Density-matrix bounds for H₂AlCl as the Al–Cl bond stretches, (8e, 8o)

The model geometry is planar C2v, with these bond lengths in Å: Al–Cl 2.11; each Al–H 1.58. Angle: H1–Al–H2 125°. From there Al–Cl is set to r = 1.8, 2.11, 2.5, 3.1, 3.6 and 4.2 Å, the pieces moving rigidly. At each point H is the Coulomb Hamiltonian of 8 electrons in the 8 natural orbitals of a ¹A₁ CASSCF/def2-SVP solution, with 12 inner orbitals (7 a₁, 2 b₁, 3 b₂) kept full. This finite model is defined by its integrals in double precision, and its lower bounds say nothing about the continuum.

Orbitals at 2.11 Å (C2v labels; main atomic weights; outer means beyond the valence shells):
1 (b₁): Cl 3pπ
2 (a₁): σ(Al–Cl); Cl 3p 50%, Al 3s 26%
3 (a₁): σ(Al–H); H 1s 38%, Cl 3p 32%
4 (b₂): σ(Al–H); H 1s 62%, Al 3p 35%
5 (a₁): σ*(Al–H); Al 3s 48%, H 1s 42%
6 (b₂): σ*(Al–H); Al 3p 51%, H 1s 35%, non-valence 12%
7 (a₁), 8 (b₁): outer Cl d

E(r) is H's lowest singlet eigenvalue, in millihartree (mEh) from −702.419 hartree. The correlation energy will mean its depth below the restricted Hartree–Fock solution of H that is reached from Φ, the closed-shell determinant of these orbitals with most weight in that state. How do the lower bounds hold up along this path, and do MP2 or coupled cluster fall below them?

Energy bounds are rounded outwards (lower ones down, upper ones up), and MP2, CCSD and CCSD(T) energies towards E. The bounds' gaps, and the percentages that follow, come from the printed numbers.

⟨H⟩ is linear in the one- and two-electron density matrices (the moments), so its minimum under conditions that every state obeys is a lower bound, here certified in interval arithmetic. The minimizing moments are called the optimum. With annihilators a, occupations n = a†a and their total N, ⟨B†B⟩ ≥ 0 for any linear combination B of monomials aa (D), a†a† (Q) or a†a (G). For aaa (T1) or a†aa (T2), the three-electron terms cancel in ⟨B†B + BB†⟩ ≥ 0. The moments are spin-invariant, and obey the sum rules ⟨X(N − 8)⟩ = ⟨XS_z⟩ = 0 for X = 1 or a†a.

Full CI gives the trial state Ψ (¹A₁), which is numerically exact, so the gaps below are the lower bounds' own slack.
r | natural occupations | weight of Φ | correlation energy | E ≤
1.8 Å | 1.99 1.99 1.98 1.98 0.03 0.02 0.01 0.01 | 0.97 | 55.9 | −7.052
2.11 Å | 1.99 1.98 1.98 1.97 0.03 0.01 0.01 0.01 | 0.96 | 56.0 | −55.665
2.5 Å | 1.99 1.98 1.98 1.97 0.03 0.02 0.02 0.01 | 0.96 | 56.2 | −26.092
3.1 Å | 1.99 1.98 1.97 1.97 0.05 0.02 0.02 0.01 | 0.95 | 57.8 | 45.941
3.6 Å | 1.99 1.98 1.97 1.85 0.16 0.03 0.02 0.01 | 0.90 | 67.1 | 89.238
4.2 Å | 2.00 1.98 1.97 1.55 0.46 0.03 0.02 0.00 | 0.75 | 90.9 | 116.194

Lower bounds, with each gap as a share of the correlation energy:
r | DQ | DQG | DQG+T1 | DQG+T1+T2
1.8 Å | −100.2 (167%) | −8.234 (2.1%) | −7.295 (0.43%) | −7.071 (0.034%)
2.11 Å | −147.2 (163%) | −57.253 (2.8%) | −55.972 (0.55%) | −55.684 (0.034%)
2.5 Å | −114.9 (158%) | −28.36 (4.0%) | −26.529 (0.78%) | −26.113 (0.037%)
3.1 Å | −40.9 (150%) | 41.87 (7.0%) | 45.213 (1.3%) | 45.909 (0.055%)
3.6 Å | 22.7 (99.2%) | 84.49 (7.1%) | 88.306 (1.4%) | 89.178 (0.089%)
4.2 Å | 49.3 (74%) | 111.20 (5.5%) | 115.300 (0.98%) | 116.125 (0.076%)
mean seconds | 0.07 | 0.1 | 0.3 | 1.8

Next is the DQG optimum, uncertified. An eigenvalue is the least value of a condition's mean square over B with coefficients of norm 1 (– if above −10⁻⁵).
r | DQG gap | largest difference from Ψ's occupations | T1 eigenvalue | T2 eigenvalue | gap closed by T1
1.8 Å | 1.182 | 0.0008 | −0.0020 | −0.0030 | 79%
2.11 Å | 1.588 | 0.0013 | −0.0022 | −0.0036 | 81%
2.5 Å | 2.268 | 0.0028 | −0.0027 | −0.0046 | 81%
3.1 Å | 4.071 | 0.0072 | −0.0037 | −0.0068 | 82%
3.6 Å | 4.748 | 0.0071 | −0.0060 | −0.010 | 80%
4.2 Å | 4.994 | 0.011 | −0.0076 | −0.012 | 82%

At 2.11 Å, Ψ has the leading weights |22220000⟩ 0.965, |22111100⟩ 0.0062, |22202000⟩ 0.0061 (digits are occupations of that point's natural orbitals, in order). The DQG optimum violates T1, for example on orbitals 3, 4 [σ(Al–H)], 5, 6 [σ*(Al–H)] and 7 [outer Cl d]. Take B₁ = a₇↑a₆↑a₄↑ and B₂ = a₇↑a₅↑a₃↑ (braces are anticommutators).
rounded mean of | Ψ | DQG
{B₁†, B₁} = n₄↑n₆↑n₇↑ + (1−n₄↑)(1−n₆↑)(1−n₇↑) = 1 − n₄↑ − n₆↑ − n₇↑ + n₄↑n₆↑ + n₄↑n₇↑ + n₆↑n₇↑ | 0.0082 | 0.0094
{B₂†, B₂} = n₃↑n₅↑n₇↑ + (1−n₃↑)(1−n₅↑)(1−n₇↑) | 0.0029 | 0.0008
{B₁†, B₂} = [n₇↑ + (1−n₇↑)]a†₄↑a†₆↑a₅↑a₃↑ = a†₄↑a†₆↑a₅↑a₃↑ | −0.0042 | −0.0040
In the last column the cross term's size exceeds the Cauchy–Schwarz limit √(0.0094×0.0008) = 0.0027. For B = B₁ + 2B₂, ⟨B†B + BB†⟩ = 0.0094 + 4×0.0008 − 4×0.0040 = −0.0034, against 0.0030 in Ψ. Alone, this 2×2 block gives E ≥ −57.249, closing 0.3% of the gap.

That optimum also violates T2, for example on orbitals 1 [Cl 3pπ] and 7, 8 [outer Cl d]. Take B₁ = a†₇↓a₇↑a₁↑ and B₂ = a†₈↓a₈↑a₁↑.
rounded mean of | Ψ | DQG
{B₁†, B₁} = n₁↑n₇↑(1−n₇↓) + (1−n₁↑)(1−n₇↑)n₇↓ = n₇↓ + n₁↑n₇↑ − n₁↑n₇↓ − n₇↑n₇↓ | 0.0023 | 0.0019
{B₂†, B₂} = n₁↑n₈↑(1−n₈↓) + (1−n₁↑)(1−n₈↑)n₈↓ | 0.0004 | −0.0001
{B₁†, B₂} = [n₁↑ + (1−n₁↑)]a†₇↑a†₈↓a₈↑a₇↓ = a†₇↑a†₈↓a₈↑a₇↓ | 0.0008 | 0.0012
The last column's −0.0001 for B₂ is already impossible, and the cross term makes it worse. For B = B₁ − 2B₂, ⟨B†B + BB†⟩ = 0.0019 − 4×0.0001 − 4×0.0012 = −0.0033, against 0.0007 in Ψ. Alone, this 2×2 block gives E ≥ −57.251, closing 0.1% of the gap.

At 4.2 Å, where the DQG gap is largest in mEh, Ψ has the leading weights |22220000⟩ 0.754, |22202000⟩ 0.220, |21120110⟩ 0.0055. The DQG optimum violates T1, for example on orbitals 1 [Cl 3pπ], 4 [σ(Al–Cl)], 5 [σ*(Al–Cl)] and 8 [outer Cl p]. Take B₁ = a₈↑a₅↓a₁↑ and B₂ = a₈↑a₄↓a₁↑.
rounded mean of | Ψ | DQG
{B₁†, B₁} = n₁↑n₅↓n₈↑ + (1−n₁↑)(1−n₅↓)(1−n₈↑) = 1 − n₁↑ − n₅↓ − n₈↑ + n₁↑n₅↓ + n₁↑n₈↑ + n₅↓n₈↑ | 0.0000 | 0.0040
{B₂†, B₂} = n₁↑n₄↓n₈↑ + (1−n₁↑)(1−n₄↓)(1−n₈↑) | 0.0000 | −0.0004
{B₁†, B₂} = [n₁↑n₈↑ − (1−n₁↑)(1−n₈↑)]a†₅↓a₄↓ = −(1 − n₁↑ − n₈↑)a†₅↓a₄↓ | 0.0000 | 0.0033
The last column's −0.0004 for B₂ is already impossible, and the cross term makes it worse. For B = B₁ − B₂, ⟨B†B + BB†⟩ = 0.0040 − 0.0004 − 2×0.0033 = −0.0030, against 0.0000 in Ψ. Alone, this 2×2 block gives E ≥ 111.85, closing 13% of the gap.

That optimum also violates T2, for example on orbitals 5 [σ*(Al–Cl)] and 6, 7 [σ*(Al–H)]. Take B₁ = a†₆↓a₇↑a₅↑ and B₂ = a†₆↓a₇↑a₆↑.
rounded mean of | Ψ | DQG
{B₁†, B₁} = n₅↑(1−n₆↓)n₇↑ + (1−n₅↑)n₆↓(1−n₇↑) = n₆↓ − n₅↑n₆↓ + n₅↑n₇↑ − n₆↓n₇↑ | 0.0066 | 0.0030
{B₂†, B₂} = n₆↑(1−n₆↓)n₇↑ + (1−n₆↑)n₆↓(1−n₇↑) | 0.0016 | 0.0013
{B₁†, B₂} = [(1−n₆↓)n₇↑ − n₆↓(1−n₇↑)]a†₅↑a₆↑ = −(n₆↓ − n₇↑)a†₅↑a₆↑ | 0.0025 | 0.0044
In the last column the cross term's size exceeds the Cauchy–Schwarz limit √(0.0030×0.0013) = 0.0020. For B = B₁ − B₂, ⟨B†B + BB†⟩ = 0.0030 + 0.0013 − 2×0.0044 = −0.0045, against 0.0032 in Ψ. Alone, this 2×2 block gives E ≥ 111.29, closing 1.8% of the gap.

MP2, CCSD (iterated from the CISD amplitudes) and CCSD(T) are floating-point values for the same H, on the restricted Hartree–Fock solution that Φ relaxes to. A value below a lower bound is marked with the first rung that shows it. Unmarked values lie above E.
r | HOMO–LUMO gap (hartree) | MP2 | CCSD | CCSD(T)
1.8 Å | 0.87 | 8.0 | −6.977 | −7.011
2.11 Å | 0.84 | −40.4 | −55.579 | −55.622
2.5 Å | 0.75 | −10.5 | −25.982 | −26.045
3.1 Å | 0.57 | 62.7 | 46.15 | 46.015
3.6 Å | 0.33 | 113.8 | 90.11 | 89.320
4.2 Å | 0.22 | 156.3 | 118.17 | 114.75 < DQG+T1
CCSD(T) is below this H's exact energy at 4.2 Å, by at least 116.125 − 114.75 = 1.375 mEh (1.5% of the correlation energy).

One point's lower bound and another's upper bound enclose E(4.2 Å) − E(2.11 Å), which the trial energies put at 171.859.
conditions | at least | at most | width over that
DQG | 111.20 − (−55.665) = 166.865 | 116.194 − (−57.253) = 173.447 | 3.8%
DQG+T1 | 115.300 − (−55.665) = 170.965 | 116.194 − (−55.972) = 172.166 | 0.70%
DQG+T1+T2 | 116.125 − (−55.665) = 171.79 | 116.194 − (−55.684) = 171.878 | 0.051%
DQG proves that 2.11 Å is the lowest of these points in this orbital space, whereas DQ cannot rule out 1.8 Å or 2.5 Å.